Error bounds on the dipole moment μ_y of 1-methylimidazole

1-Methylimidazole, C₄H₆N₂, has the SMILES Cn1ccnc1, whose order numbers its heavy atoms. Its heavy atoms are held planar, with these (x, y, z) in Å and their images under x → −x: C1 (0, 0.21, 1.68), N2 (0, 0.10, 0.23), C3 (0, −1.06, −0.52), C4 (0, −0.66, −1.83), N5 (0, 0.72, −1.92), C6 (0, 1.14, −0.67), H on C1 (−0.89, 0.74, 2.03), H on C1 (0, −0.79, 2.11). The other hydrogens lie on the outer bisectors, with C–H = 1.09 Å. π means odd in x. Ĥ is the Coulomb Hamiltonian of 8 π electrons (36 more are frozen) in 7 orbitals: π₁² π₂² π₃² π₄² of Hartree–Fock (RHF) in cc-pVDZ, and the 3 virtual π combinations closest to the STO-3G space. Its rounded integrals define a finite-basis problem, not the continuum one. Energies are in mEh, with totals counted from E(RHF) = −263.864 Eh. The Fock levels are π₁ −644 (33% on C1), π₂ −545 (20% on H), π₃ −376 (40% on N5), π₄ −311 (36% on C3), π₅ 276 (39% on C6), π₆ 348 (42% on C4) and π₇ 622 (50% on H). Percentages are uncertified weights of orbitals on atoms (all H together) and, below, of vectors in excitations i → a of the RHF determinant (only the largest are listed).

ψ is the lowest of 490 ¹A′ states (in Cs), and A is the dipole moment μ_y, Σqy over all charges q, about the centre of nuclear charge (in D). Operators are projected on these states. Enclose ⟨A⟩ in ψ from the means E, a and standard deviations σ, Δ of Ĥ, A in trial states φ: Ritz vectors in the Hartree–Fock determinant's Krylov spaces. A sharp floor under the second level may be used. Bounds are rounded outwards. Widths are taken from the printed bounds; other table entries, intermediate steps and diagnostics use unrounded values.

As an exception, ratios quoted in the text come from the printed numbers. Bounds on sin θ and the margin after ± are rounded up, and the worst-case cos θ down.

The one-electron matrix of A has the rounded eigenvalues −5.19, −3.5, −3.13, −0.38, −0.16, 3.57, 5.48, and the frozen electrons add 2.34. Filling the unrounded ones from either end with 4 pairs gives A₋ = −22.1 ≤ A ≤ A₊ = 19.4. Shell by shell, RHF gives 2.336 (frozen electrons) − 2×1.100 (π₁) − 2×1.072 (π₂) − 2×1.114 (π₃) + 2×1.689 (π₄) ≈ −0.86. The determinant's Δ² = 2×2.63² (π₄ → π₅) + 2×1.95² (π₃ → π₆) + 2×1.03² (π₂ → π₇) + 2×1.02² (π₁ → π₇) + 2×0.740² (π₃ → π₅) + 2×0.494² (π₄ → π₇) + … ≈ 5.33², and its σ² = 242² is 11% π₄² → π₆², 9.9% π₃ π₄ → π₅ π₆ and 9.1% π₄² → π₅². The second ¹A′ level (28% π₃ → π₅), rounded down, is β = 263. A verified Cholesky factorization of Ĥ − β plus a rank-one term proves that only ψ lies below it (this step needs the whole matrix, and is not timed below).

Write ψ = φ cos θ + χ sin θ, with χ ⊥ φ. Any admixture of levels above β adds to the spread of φ's energy, so (Temple, Eckart) tan θ ≤ σ/(β − E), which for Krylov 2 is 99.86/(263 + 51.2): at worst, sin θ = 0.3029 and cos θ = 0.9530. If B ⪰ 0 has mean b in φ, Cauchy–Schwarz gives ⟨B⟩ ≥ ⟨ψ|B|φ⟩²/b ≥ (b cos θ − Δ sin θ)²/b for a positive bracket (Weinhold). Here a = −0.87 and Δ = 4.799. For B = A + 22.1 the bracket is 21.23×0.9530 − 4.799×0.3029 = 18.78, so ⟨A⟩ ≥ −22.1 + 18.78²/21.23 ≈ −5.5. For B = 19.4 − A the bracket is 20.27×0.9530 − 4.799×0.3029 = 17.86, so ⟨A⟩ ≤ 19.4 − 17.86²/20.27 ≈ 3.7. Without Δ, the bound a ± (A₊ − A₋) sin θ = −0.87 ± 12.6 is 2.7 times as wide.

The same steps for each trial state, with the milliseconds taken to find it, give:
φ | dimension | ms | E | σ | a | Δ | sin θ ≤ | lower | upper
RHF | 1 | <0.1 | 0.0 | 242 | −0.86 | 5.33 | 0.677 | −15.3 | 13.1
Krylov 2 | 2 | 1 | −51.2 | 99.9 | −0.87 | 4.80 | 0.303 | −5.5 | 3.7
Krylov 4 | 4 | 2 | −58.7 | 18.9 | −0.88 | 4.65 | 0.0588 | −1.5 | −0.2
Krylov 6 | 6 | 2 | −59.0 | 5.10 | −0.89 | 4.63 | 0.0159 | −1.04 | −0.73
Krylov 8 | 8 | 3 | −59.0 | 1.57 | −0.893 | 4.63 | 0.00487 | −0.939 | −0.847
Krylov 12 | 12 | 4 | −59.0 | 0.124 | −0.8957 | 4.63 | 0.000387 | −0.8993 | −0.8921
Krylov 16 | 16 | 5 | −59.0 | 0.0163 | −0.89581 | 4.63 | 5.05×10⁻⁵ | −0.89628 | −0.89534

The RHF value, −0.857643, is first excluded by Krylov 12, and Krylov 16 proves that correlation in this space lowers ⟨A⟩ by 0.03769 to 0.03864 D. ⟨A⟩ is negative, as Krylov 4 is the first to prove. The width at Krylov 16 is 2.5% of 0.0382, the distance from RHF's −0.8576 to the uncertified true −0.8958.

Diagonalization (uncertified) gives E₀ = −59.00 and ⟨A⟩ = −0.895773, and locates the slack. For some of the trial states, the table compares the bound on sin θ that an exact E₀ would allow with the true value, and then shows what the error χ is made of and how much it changes ⟨A⟩:
φ | E − E₀ | Eckart's √((E − E₀)/(β − E₀)) | true sin θ | χ | unsigned cosine of χ and (A − a)φ | linear term, sin 2θ ⟨χ, Aφ⟩ | ⟨A⟩ − a
Krylov 2 | 7.8 | 0.16 | 0.090 | 81% doubles | 0.034 | −0.029 | −0.029
Krylov 4 | 0.27 | 0.029 | 0.019 | 67% doubles | 0.12 | −0.020 | −0.020
Krylov 6 | 0.020 | 0.0080 | 0.0056 | 65% singles | 0.16 | −0.0084 | −0.0084
Krylov 8 | 0.0023 | 0.0027 | 0.0019 | 80% singles | 0.17 | −0.0030 | −0.0030
Krylov 12 | 1.4×10⁻⁵ | 0.00022 | 0.00017 | 62% singles | 0.057 | −8.8×10⁻⁵ | −8.8×10⁻⁵

At Krylov 4, the bound on sin θ is 3.1 times the truth: it allows for an error only 322 above E₀, while the root-mean-square excitation is 1020. For Krylov 4, (A − a)φ is 94% singles and χ mainly doubles, and taking the two as parallel overstates the linear term 8.3-fold.

With Krylov 16's sin θ ≤ 5.05×10⁻⁵, other observables are bounded too:
observable | range | RHF | a | Δ | lower | upper
electron repulsion, Σ1/r_ij over pairs of the 8 active electrons (in Eh) | [6.77, 9.53] | 7.536 | 7.433907 | 0.358 | 7.433870 | 7.433944
kinetic energy, ½Σp² over the 8 active electrons (in Eh) | [8.95, 17.77] | 9.73 | 9.86635 | 1.06 | 9.86624 | 9.86646

Varying C1–N2 (moving its two sides rigidly), with new orbitals, Krylov 16 gives:
C1–N2 | β − E | σ | sin θ ≤ | range | a | Δ | lower | upper
1.30 Å | 317 | 0.0196 | 6.19×10⁻⁵ | [−22, 19.4] | −0.9634 | 4.62 | −0.9640 | −0.9628
1.45 Å | 322 | 0.0163 | 5.05×10⁻⁵ | [−22.1, 19.4] | −0.89581 | 4.63 | −0.89628 | −0.89534
1.60 Å | 325 | 0.0136 | 4.19×10⁻⁵ | [−22.2, 19.4] | −0.84251 | 4.63 | −0.84290 | −0.84211
1.70 Å | 326 | 0.0125 | 3.84×10⁻⁵ | [−22.2, 19.4] | −0.80836 | 4.64 | −0.80872 | −0.80800

So ⟨A⟩ rises at each step from 1.30 Å to 1.70 Å.